The equation of state of the Hubbard model with exchange on a chain with four-rings and five sites per cell

Spin-½ electrons move on an infinite one-dimensional lattice with sites A, B, C, D and E in each cell. Each cell's bonds, with the far end's cell offset in brackets, are of four types:
  α: A–E
  β: B–C, B–D
  γ: C–E, D–E
  δ: A–A(1)
Coordination numbers are 3 for A and E, and 2 for B, C and D.

  H = Σ_bonds [−t T_ij + J S_i·S_j] + Σ_sites U d_i,

with T_ij = Σ_σ (c†_iσ c_jσ + h.c.), n_i = n_i↑ + n_i↓, d_i = n_i↑ n_i↓ and S_i the spin at i. Here t = 1, J = 0.5 and U = 4. Let e(n) be the ground-state energy per site at n electrons per site. What do bounds on it prove about the chemical potential, the charge gap at n = 2/5 and phase separation?

Bounds are rounded outwards (lower ones down, upper ones up), and the lines' intercepts down. Percentages come from the printed numbers.

Lower bounds come from Anderson's argument. In a symmetry-averaged state equivalent terms have equal means, so one cell of H − μ Σ n_i has the same mean as any cluster operator h with the same total coefficient for each type of term. That mean is at least the lowest level of h over all particle numbers, or the sum of these if several clusters share h. The equivalent sites are C ~ D. The coefficients are optimized on the sites A0 B0 C0 E0 (I) and A0 A1 E1 A2 (II), and then on A0 E0 A1 B1 C1 D1 E1 A2, there with T_ij and S_i·S_j allowed on further pairs, in 7 s a point. Sites are named by position, so B1 is site B of cell 1. Upper bounds are from matrix-product states of bond dimension up to 56. The gap between the two is given relative to the energy that the upper bound gains over uncorrelated sites, filled at random so as to minimize just the on-site terms.

At n = 2/5, with sites numbered from 1 as listed, the coefficients on four sites, at μ = −1.88, round to
  h on I = −0.84 T_14 − 2 T_23 − 2 T_34 + 0.43 S_1·S_4 + S_2·S_3 + S_3·S_4 + 0.99 d_1 + 4 d_2 + 8 d_3 + 3.82 d_4 + 0.71 n_1 + 1.88 n_2 + 3.76 n_3 + 1.95 n_4.
  h on II = −0.16 T_23 − (T_12 + T_24)/2 + 0.07 S_2·S_3 + 0.5(S_1·S_2 + S_2·S_4)/2 + 1.28(d_1 + d_4)/2 + 1.73 d_2 + 0.18 d_3 + 0.43(n_1 + n_4)/2 + 0.74 n_2 − 0.07 n_3.
With 0, 1, 2, … electrons the lowest levels are about 0.00, −0.382, −0.387, 0.64, 2.33, 5.72, 11.28, 20.51, 33.41 on I; 0.00, −0.31, −0.534, −0.535, −0.41, 0.01, 0.81, 2.65, 5.39 on II. The proved minima give e ≥ [−0.3870 − 0.5347 − 1.88 × 2]/5 ≥ −0.937. A separate certificate, not shown, has less rounded coefficients, and its own minima over all particle numbers give −0.936.

The table's other lower bounds, including all those on 8 sites, come from separate certificates that are not shown. Unless stated otherwise, what follows uses the better lower bound in each row. Each certificate holds at every density, as a line of slope μ below e(n).
n | lower bound, 4 sites | lower bound, 8 sites | upper bound | uncorrelated sites | gap | the better bound's line
1/5 | −0.505 | −0.499 | −0.461 | 0 | 8.2% | −0.086 − 2.065n
2/5 | −0.936 | −0.852 | −0.828 | 0 | 2.9% | −0.253 − 1.499n
3/5 | −1.201 | −1.024 | −0.980 | 0 | 4.5% | −1.22 + 0.326n
4/5 | −1.231 | −0.955 | −0.906 | 0 | 5.4% | −1.256 + 0.376n
1 | −1.058 | −0.834 | −0.790 | 0 | 5.6% | −2.833 + 1.999n
6/5 | −0.431 | −0.155 | −0.106 | 0.800 | 5.4% | −4.504 + 3.624n
Exactly, e(0) = 0 and e(2) = 4.

Since e is convex, its slopes on either side of n lie between those of any chords to a lower and a higher density. The best chords give:
  n = 1/5: μ ≥ (−0.499 − 0)/0.2 ≥ −2.50 and μ ≤ (−0.828 + 0.499)/0.2 ≤ −1.64
  n = 2/5: μ ≥ (−0.852 + 0.461)/0.2 ≥ −1.96 and μ ≤ (−0.980 + 0.852)/0.2 ≤ −0.64
  n = 3/5: μ ≥ (−1.024 + 0.828)/0.2 ≥ −0.98 and μ ≤ (−0.790 + 1.024)/0.4 ≤ 0.59
  n = 4/5: μ ≥ (−0.955 + 0.980)/0.2 ≥ 0.12 and μ ≤ (−0.790 + 0.955)/0.2 ≤ 0.83
  n = 1: μ ≥ (−0.834 + 0.980)/0.4 ≥ 0.36 and μ ≤ (−0.106 + 0.834)/0.2 ≤ 3.64
  n = 6/5: μ ≥ (−0.155 + 0.790)/0.2 ≥ 3.17 and μ ≤ (4 + 0.155)/0.8 ≤ 5.20
The charge gap at n = 2/5, the jump of the slope, is at most −0.64 + 1.96 = 1.32. Chords cannot show that it is positive.

If two densities coexist, e is linear between them. That rules out these pairs, and any that enclose them:
  0 and 2/5: mixed with weights 1/2 and 1/2, they have energy at least −0.426, but e(1/5) ≤ −0.461;
  1/5 and 3/5: mixed with weights 1/2 and 1/2, they have energy at least −0.762, but e(2/5) ≤ −0.828;
  2/5 and 4/5: mixed with weights 1/2 and 1/2, they have energy at least −0.904, but e(3/5) ≤ −0.980;
  4/5 and 6/5: mixed with weights 1/2 and 1/2, they have energy at least −0.555, but e(1) ≤ −0.790;
  1 and 2: mixed with weights 4/5 and 1/5, they have energy at least 0.132, but e(6/5) ≤ −0.106.

At a given μ the density minimizes e − μn. A line a + sn and a trial value Φ of e − μn then require a + (s − μ)n ≤ Φ.
  At μ = −1 the state with n = 2/5 reaches −0.428, so n ≥ (−0.428 + 0.253)/(−1.499 + 1) ≥ 0.35 and n ≤ (−0.428 + 1.220)/(0.326 + 1) ≤ 0.60.
  At μ = 0 the state with n = 3/5 reaches −0.980, so n ≥ (−0.980 + 0.253)/(−1.499) ≥ 0.48 and n ≤ (−0.980 + 1.256)/0.376 ≤ 0.74.
  At μ = 1.5 the state with n = 1 reaches −2.290, so n ≥ (−2.290 + 1.256)/(0.376 − 1.5) ≥ 0.91 and n ≤ (−2.290 + 4.504)/(3.624 − 1.5) ≤ 1.05.
  At μ = 2.5 the state with n = 1 reaches −3.290, so n ≥ (−3.290 + 1.256)/(0.376 − 2.5) ≥ 0.95 and n ≤ (−3.290 + 4.504)/(3.624 − 2.5) ≤ 1.09.